Exact dimer ground states of a spin-(3/2, 3/2, ½, ½) chain with two dimers per cell

Each cell n ∈ ℤ has spins aₙ, bₙ, cₙ and dₙ of lengths 3/2, 3/2, ½ and ½ (ħ = 1), in that order. With Tₙ = aₙ + bₙ and Uₙ = cₙ + dₙ,

H = D + λV, D = Σₙ [0.5 Tₙ² + 0.5 Uₙ²], V = Σₙ [dₙ·Uₙ₊₁ + 2 bₙ·Uₙ + aₙ₊₁·Uₙ].

Singlets on these dimers have energy 0. Bracket the range −λ₋ ≤ λ ≤ λ₊ in which no state is lower.

Bounds are rounded outwards (lower ones down, upper ones up), but values after ≈ are rounded to the nearest. Percentages come from the printed bounds.

If C is a spin, or a sum of spins, outside a dimer of total spin T, and has length at most ℓ, then −r T²/2 ≤ C·T ≤ ℓ T²/2, with r = 1 for ℓ = ½ and ℓ + 1 otherwise, the triplet being the worst case. H ≥ 0 as long as each dimer's term in D pays for its terms in λV.

For λ > 0, the terms of V, grouped by dimer, obey (dₙ₋₁ + bₙ + aₙ₊₁)·Uₙ + bₙ·Uₙ ≥ −(9/2 + 5/2) Uₙ²/2, so λ₊ ≥ 1/7. H is also the sum of the translates of

0.5 T₂² + (1/12) U₁² + (5/12) U₂² + λ[d₁·U₂ + 2 b₂·U₂ + a₂·U₁],

which on c₁…d₂ first turns negative at |λ| = 0.2204 for total spin 0, 0.2558 for 1, 0.4588 for 2 and 1.2785 for 3 (and no sooner for any other), so λ₊ ≥ 0.22.

Any state with ⟨λV⟩ < 0 wins once |λ| > ⟨D⟩/|⟨V⟩|. Trial states that gained little or nothing are left out. As a product state that repeats every two cells, couple a₁ + c₁ (spin 2) with b₁ to total spin ½, pointing up, so that ⟨a₁·b₁⟩ = −27/8, ⟨b₁·c₁⟩ = −9/8, ⟨aᶻ₁⟩ = 3/4, ⟨cᶻ₁⟩ = 1/4 and ⟨bᶻ₁⟩ = −1/2; likewise a₂ + c₂ with b₂, pointing down; point d₁ up and d₂ down. Per cell this has ⟨D⟩ = 5/4 and ⟨V⟩ = −59/16, so λ₊ ≤ 20/59 ≈ 0.3390. The best state of a finite run, with singlets elsewhere, gives λ₊ ≤ 0.3253 on a₁…b₂ (total spin 1) and 0.2892 on a₁…d₂ (0). Matrix-product states of bond dimension χ give λ₊ ≤ 1.4884/5.5007 ≤ 0.2706 (χ = 4), 1.3281/5.2369 ≤ 0.2537 (χ = 8), 1.2854/5.0988 ≤ 0.2521 (χ = 16) and 1.2885/5.1189 ≤ 0.2518 (χ = 32). Sharing each term among its copies in a cluster, equally or optimally, gives these lower bounds on λ₊:

best cluster tried of each length | equal shares | optimized | short of 0.2518 by | time
c₁…d₂ | 0.220 | 0.220 | 13% | 0.04 s
d₁…b₃ | 0.229 | 0.234 | 7.1% | 0.2 s
d₁…c₃ | 0.229 | 0.234 | 7.1% | 0.7 s
d₁…d₃ | 0.223 | 0.2429 | 3.5% | 4 s

So 0.2429 ≤ λ₊ ≤ 0.2518. The lower bound comes from the row d₁…d₃, and the upper from the state with χ = 32, by separate certificates that are not printed.

For λ < 0, the terms of −V, grouped by dimer, obey −(dₙ₋₁ + bₙ + aₙ₊₁)·Uₙ − bₙ·Uₙ ≥ −(7/2 + 3/2) Uₙ²/2, so λ₋ ≥ 1/5. H is also the sum of the translates of

0.5 T₂² + 0.11 U₁² + 0.39 U₂² + λ[d₁·U₂ + 2 b₂·U₂ + a₂·U₁],

which on c₁…d₂ first turns negative at |λ| = 0.3942 for total spin 0, 0.3385 for 1, 0.4175 for 2 and 0.6219 for 3 (and no sooner for any other), so λ₋ ≥ 0.338.

As a product state that repeats every two cells, couple b₁ + d₁ (spin 2) with a₁ to total spin ½, pointing up, so that ⟨a₁·b₁⟩ = −27/8, ⟨a₁·d₁⟩ = −9/8, ⟨bᶻ₁⟩ = 3/4, ⟨dᶻ₁⟩ = 1/4 and ⟨aᶻ₁⟩ = −1/2; likewise b₂ + d₂ with a₂, pointing down; point c₁ up and c₂ down. Per cell this has ⟨D⟩ = 5/4 and ⟨V⟩ = 39/16, so λ₋ ≤ 20/39 ≈ 0.5128. Finite runs give λ₋ ≤ 0.4808 on a₁…d₁ (total spin 1), 0.3931 on a₁…b₂ (1) and 0.3787 on c₁…b₃ (1). Matrix-product states give λ₋ ≤ 0.9221/2.5273 ≤ 0.3649 (χ = 8), 0.6902/1.9289 ≤ 0.3579 (χ = 16) and 0.7476/2.1021 ≤ 0.3557 (χ = 32). The shares printed above for c₁…d₂ are rounded, so its optimized bound below is higher. Clusters give these lower bounds on λ₋:

best cluster tried of each length | equal shares | optimized | short of 0.3557 by | time
c₁…d₂ | 0.269 | 0.339 | 4.7% | 0.04 s
b₁…d₂ | 0.254 | 0.340 | 4.4% | 0.1 s
a₁…d₂ | 0.300 | 0.342 | 3.9% | 0.8 s
d₁…d₃ | 0.275 | 0.342 | 3.9% | 5 s

So 0.342 ≤ λ₋ ≤ 0.3557. The lower bound comes from the row a₁…d₂, and the upper from the state with χ = 32, by separate certificates that are not printed.